LiBe⁶⁺ at a bond length of 0.3: a lower bound from the local energy, built term by term

An electron moves around two fixed nuclei on the z axis: A, of charge 4, at z = −0.15, and B, of charge 3, at z = 0.15. Its distances are a from A and b from B. E is the ground-state energy. In atomic units, without the constant Coulomb energy between A and B,
  H = −∇²/2 + V, with V = −4/a − 3/b.
A large variational calculation gives E ≈ −17.6499 (computed), and the continuum starts at 0. The task is to prove a lower bound without a basis set.

Use the prolate spheroidal coordinates λ = 10(a + b)/3 and μ = 10(a − b)/3, and let p = λ² − μ², so that λ ≥ 1, −1 ≤ μ ≤ 1 and V = 20μ/(3p) − 140λ/(3p). The lowest state is unique and has no nodes, so it is a function of λ and μ. With Δ = ∇²,
  |∇λ|² = 400(λ² − 1)/(9p), |∇μ|² = 400(1 − μ²)/(9p), ∇λ·∇μ = 0, Δλ = 800λ/(9p), Δμ = −800μ/(9p).

The local energy of φ = exp(−S) is
  W = Hφ/φ = V + ΔS/2 − |∇S|²/2.
For any state ψ of this form, integration by parts gives ⟨ψ|H − W|ψ⟩ = ∫|∇ψ − ψ∇φ/φ|²/2 ≥ 0, so E ≥ inf W (Barta's inequality). Here S must be finite inside the region. It may have cusps, but no kink across a surface, which would add a delta function to W. W is concave in the coefficients of S, so optimizing them is a convex problem with one constraint for each configuration, and only a few constraints are active. Adding a multiple of f to S changes W at the rate Δf/2 − ∇S·∇f. It can raise the best bound by at most its coefficient times the sum of these rates, weighted by the active constraints' Lagrange multipliers. Limits are for ε → 0⁺. Where W diverges, the constraint is that its leading coefficient is not negative, and the rates are those of that coefficient. The rates use the printed coefficients. Multipliers and optimized values are only computed. The multipliers add up to 1, apart from those where W diverges, and negligible ones are left out. “Proved” means that W ≥ the bound, with its denominators cleared, was verified rigorously for all configurations by Bernstein subdivision. Proved bounds are rounded down, and the gaps and their percentages come from the bounds and E as printed.

Start with S = αλ + βμ, for which
  W = −200α²(λ² − 1)/(9p) − 200β²(1 − μ²)/(9p) + 20(20α − 21)λ/(9p) + 20(3 − 20β)μ/(9p).
With β = 0.15 and α = 1.05, E ≥ −24.5 is proved, which leaves a gap of 6.9 to the computed E.
At the optimum, the active constraints are:
  (1) λ = 3, μ = 1 (on the axis, 0.30 from B): W = −200α²/9 + 50α/3 − 50β/9 − 50/3, multiplier 1
  (2) λ = 1, μ = ε − 1 (at A): εW → 200α/9 + 200β/9 − 80/3, multiplier 0.8
  (3) λ = 1 + ε, μ = 1 (at B): εW → 200α/9 − 200β/9 − 20, multiplier 0.55
Constraint (1) lies on μ = 1, where
  W = −200α²/9 + 20(3 − 20β)/(9(λ² − 1)) + 20(20α − 21)λ/(9(λ² − 1)).

Each new term comes from a scan of simple ones, with constants sized from the variational wave function. Every candidate in turn is added, with all the coefficients roughly optimized, and one is picked by how much of the gap it closes, with a penalty for a long Δf. The other candidates shown are sampled afterwards, favouring those that gain, but leaving out any that beat it or nearly tie. Pairs of the candidates shown are tried too, though some may be skipped. A pair is kept only if it looks clearly better than those tried that include the term picked and have no tiny coefficient. The search also tries dropping a term that it added earlier, or changing any constant in it. These tries are reported only when they are adopted.

Round 1. About 45 candidates are tried for a term γf, including these:
  f = ln(4 − μ), Δf = (800μ/(4 − μ) − 400(1 − μ²)/(4 − μ)²)/(9p).
  f = ln(1 + μ²), Δf = (800(1 − 3μ²)/(1 + μ²) + 1600(μ⁴ − μ²)/(1 + μ²)²)/(9p).
  f = 1/(4 − μ), Δf = (800(1 − μ²)/(4 − μ)³ − 800μ/(4 − μ)²)/(9p).
  f = λμ, Δf = 0.
  f = μ/(2 + λ), Δf = (−800μ/(2 + λ) − 800λμ/(2 + λ)² + 800μ(λ² − 1)/(2 + λ)³)/(9p).
  f = 1/λ², Δf = 800(1/λ² − 3/λ⁴)/(9p).
With all the coefficients optimized again:
  f | rates at (1), (2), (3) | weighted sum | best γ | bound
  ln(4 − μ) | 1.9, −4.4, 7.4 | 2.5 | 4.7 | −18.4
  ln(1 + μ²) | −5.6, −22, −22 | −35 | −0.21 | −19.1
  1/(4 − μ) | −0.62, 0.89, −2.5 | −1.3 | −9.3 | −18.6
  λμ | −47, 0, 0 | −47 | no gain (meaning under about 1% of what is left to gain)
  μ/(2 + λ) | 0.44, 9.9, −9.9 | 2.9 | no gain
  1/λ² | 3.9, −44, −44 | −56 | no gain
Keep ln(4 − μ), so that S = αλ + βμ + γ ln(4 − μ).
With γ = 4.7, β = 1.333 and α = 0.84, E ≥ −18.37 is proved, which leaves a gap of 0.72.
At the optimum, the active constraints are:
  (1) λ = 1.76, μ = 0.39 (0.21 from B): multiplier 0.77
  (2) λ = 1.77, μ = −1 (on the axis, 0.12 from A): multiplier 0.23
Constraint (2) lies on μ = −1, where
  W = −200α²/9 + 20(20β − 4γ − 3)/(9(λ² − 1)) + 20(20α − 21)λ/(9(λ² − 1)).

Round 2. About 45 candidates are tried for a term δf, including these:
  f = 1/λ, Δf = −800/(9λ³p).
  f = ln(1.5 − μ²), Δf = (800(3μ² − 1)/(1.5 − μ²) + 1600(μ⁴ − μ²)/(1.5 − μ²)²)/(9p).
  f = ln(1 + λ), Δf = 400/(9(λ² − μ²)).
  f = 1/(4 + μ), Δf = (800μ/(4 + μ)² + 800(1 − μ²)/(4 + μ)³)/(9p).
  f = 1/λ².
  f = ln(1 + μ²).
  f = ln(3 − μ²), Δf = (800(3μ² − 1)/(3 − μ²) + 1600(μ⁴ − μ²)/(3 − μ²)²)/(9p).
With all the coefficients optimized again:
  f | rates at (1), (2) | weighted sum | best δ | bound
  1/λ | 5.8, 8.2 | 6.4 | 0.041 | −18.12
  ln(1.5 − μ²) | −8.0, 83 | 13 | 0.0085 | −18.31
  ln(1 + λ) | −2.1, −3.1 | −2.3 | −0.17 | −17.97
  1/(4 + μ) | 0.48, −2.3 | −0.16 | −1.7 | −18.19
  1/λ² | 9.9, 14 | 11 | 0.017 | −18.19
  ln(1 + μ²) | 3.9, −21 | −1.8 | −0.042 | −18.29
  ln(3 − μ²) | −3.3, 21 | 2.3 | 0.066 | −18.27
Keep ln(1 + λ), so that S = αλ + βμ + γ ln(4 − μ) + δ ln(1 + λ).
With δ = −0.173, γ = 4.5, β = 1.288 and α = 0.899, E ≥ −17.97 is proved, which leaves a gap of 0.32.
At the optimum, the active constraints are:
  (1) λ = 1.6, μ = 0.4 (0.18 from B): multiplier 0.68
  (2) λ = 1.6, μ = −1 (on the axis, 0.090 from A): multiplier 0.19
  (3) λ = 1/ε + 1, μ = 0 (far away, in the midplane): W → −200α²/9, multiplier 0.13
Constraint (3) lies on λ = 1/ε + 1, where
  W → −200α²/9.

Round 3. Try other constants in the term ln(4 − μ), written as ln(1 + k − μ):
  k = 0.5: −19.28
  k = 1: −18.64
  k = 10: −17.71
Keep k = 10, so that S = αλ + βμ + γ ln(11 − μ) + δ ln(1 + λ).
With δ = −0.181, γ = 31.6, β = 3.043 and α = 0.8929, E ≥ −17.718 is proved, which leaves a gap of 0.068.
At the optimum, the active constraints are:
  (1) λ = 1.61, μ = −0.62 (0.15 from A): multiplier 0.51
  (2) λ = 1.6, μ = 0.6 (0.15 from B): multiplier 0.36
  (3) λ = 1/ε + 1, μ = 0 (far away, in the midplane): W → −200α²/9, multiplier 0.13

Round 4. About 40 candidates are tried for a term ηf, including these:
  f = λμ.
  f = μ⁴, Δf = 1600(3μ² − 5μ⁴)/(9p).
  f = μ²/(1 + μ²), Δf = (800(1 − 3μ²)/(1 + μ²) + 800(7μ⁴ − 5μ²)/(1 + μ²)² + 3200(μ⁴ − μ⁶)/(1 + μ²)³)/(9p).
  f = μ⁴/λ², Δf = 800(2μ²/λ² − μ⁴/λ⁴ − 3μ⁴/λ²)/(3p).
With all the coefficients optimized again:
  f | rates at (1), (2), (3) | weighted sum | best η | bound
  λμ | 9.91, −15.7, 0 | −0.60 | no gain
  μ⁴ | 21, 17, 0 | 17 | 0.0029 | −17.671
  μ²/(1 + μ²) | −6.2, −8.3, 0 | −6.2 | −0.0073 | −17.677
  μ⁴/λ² | 9.6, 8.3, 0 | 7.9 | 0.0020 | −17.700
Keep μ⁴, so that S = αλ + βμ + γ ln(11 − μ) + δ ln(1 + λ) + ημ⁴.
With η = 0.0029, δ = −0.183, γ = 31.95, β = 3.0748 and α = 0.8917, E ≥ −17.672 is proved, which leaves a gap of 0.022.
At the optimum, the active constraints are:
  (1) λ = 1.61, μ = 0.51 (0.17 from B): multiplier 0.43
  (2) λ = 1.61, μ = −0.43 (0.18 from A): multiplier 0.33
  (3) λ = 1/ε + 1, μ = 0 (far away, in the midplane): W → −200α²/9, multiplier 0.13
  (4) λ = 1.6, μ = −1 (on the axis, 0.090 from A): multiplier 0.11

Round 5. About 40 candidates are tried for a term ζf, including these:
  f = 1/λ.
  f = ln(1.3 − μ), Δf = (800μ/(1.3 − μ) − 400(1 − μ²)/(1.3 − μ)²)/(9p).
  f = ln(1.5 − μ²).
  f = ln(5 + λ² − μ²), Δf = (1600(λ² − μ² − λ⁴ + μ⁴)/(5 + λ² − μ²)² − 800(2 − 3λ² − 3μ²)/(5 + λ² − μ²))/(9p).
  f = μ⁵, Δf = 4000(2μ³ − 3μ⁵)/(9p).
  f = ln(λ² + μ²), Δf = 800(2 + λ² + μ²)/(9(λ² + μ²)²).
  f = ln(5 + λ − μ), Δf = (800(λ + μ)/(5 + λ − μ) + 400(μ² − λ²)/(5 + λ − μ)²)/(9p).
With all the coefficients optimized again:
  f | rates at (1), (2), (3), (4) | weighted sum | best ζ | bound
  1/λ | 5.1, 4.9, 0, 7.3 | 4.6 | 0.0015 | −17.6645
  ln(1.3 − μ) | 1.6, −4.7, 0, −12 | −2.2 | −0.0028 | −17.6649
  ln(1.5 − μ²) | −7.8, −12, 0, 110 | 4.8 | 0.0017 | −17.6671
  ln(5 + λ² − μ²) | 3.1, 1.9, 0, 15 | 3.6 | 0.0022 | −17.6642
  μ⁵ | 15, −11, 0, 140 | 18 | 0.00059 | −17.6602
  ln(λ² + μ²) | −1.8, 0.83, 0, −13 | −1.9 | −0.0011 | −17.6692
  ln(5 + λ − μ) | 2.0, −0.19, 0, −2.9 | 0.48 | 0.013 | −17.6664
Keep μ⁵, so that S = αλ + βμ + γ ln(11 − μ) + δ ln(1 + λ) + ημ⁴ + ζμ⁵.
With ζ = 0.00059, η = 0.0035, δ = −0.1833, γ = 31.82, β = 3.06386 and α = 0.8914, E ≥ −17.6608 is proved, which leaves a gap of 0.011.
At the optimum, the active constraints are:
  (1) λ = 1.61, μ = −0.51 (0.17 from A): multiplier 0.41
  (2) λ = 1.61, μ = 0.42 (0.18 from B): multiplier 0.35
  (3) λ = 1/ε + 1, μ = 0 (far away, in the midplane): W → −200α²/9, multiplier 0.13
  (4) λ = 1.6, μ = −1 (on the axis, 0.090 from A): multiplier 0.07
  (5) λ = 1.6, μ = 1 (on the axis, 0.090 from B): multiplier 0.04

Round 6. About 30 candidates are tried for a term κf, including these:
  f = μ²/(1 + μ²).
  f = 1/λ².
  f = 1/λ.
  f = ln(1.5 − μ²).
  f = λ/(1 + λ), Δf = 800/(9(1 + λ)²(λ² − μ²)).
  f = 1/(1.3 + μ), Δf = (800μ/(1.3 + μ)² + 800(1 − μ²)/(1.3 + μ)³)/(9p).
With all the coefficients optimized again:
  f | rates at (1), (2), (3), (4), (5) | weighted sum | best κ | bound
  μ²/(1 + μ²) | −2.0, −0.84, 0, −14, −14 | −2.7 | −0.00035 | −17.6595
  1/λ² | 11, 10, 0, 16, 16 | 9.8 | 0.00057 | −17.6554
  1/λ | 5.0, 4.9, 0, 7.3, 7.3 | 4.6 | 0.0015 | −17.6540
  ln(1.5 − μ²) | −11.6, −9.04, 0, 114, 114 | 4.6 | 0.00021 | −17.6597
  λ/(1 + λ) | −0.86, −0.83, 0, −1.2, −1.2 | −0.78 | −0.012 | −17.6512
  1/(1.3 + μ) | 20, 5.9, 0, −320, 5.4 | −12 | −0.000064 | −17.6600
Keep λ/(1 + λ), so that S = αλ + βμ + γ ln(11 − μ) + δ ln(1 + λ) + ημ⁴ + ζμ⁵ + κλ/(1 + λ).
With κ = −0.0118, ζ = 0.000593, η = 0.0035, δ = −0.17859, γ = 31.801, β = 3.062127 and α = 0.891237, E ≥ −17.65127 is proved, which leaves a gap of 0.0014.

In all, S = 0.891237λ + 3.062127μ + 31.801 ln(11 − μ) − 0.17859 ln(1 + λ) + 0.0035μ⁴ + 0.000593μ⁵ − 0.0118λ/(1 + λ)
gives E ≥ −17.65127. The gap is 0.020% of the first one, and 0.0078% of the binding energy. Optimized, all the terms give −17.65122, and leaving out one that was added earlier would give:
  without ln(11 − μ): −19.7
  without ln(1 + λ): −17.718
  without μ⁴: −17.698
  without μ⁵: −17.6617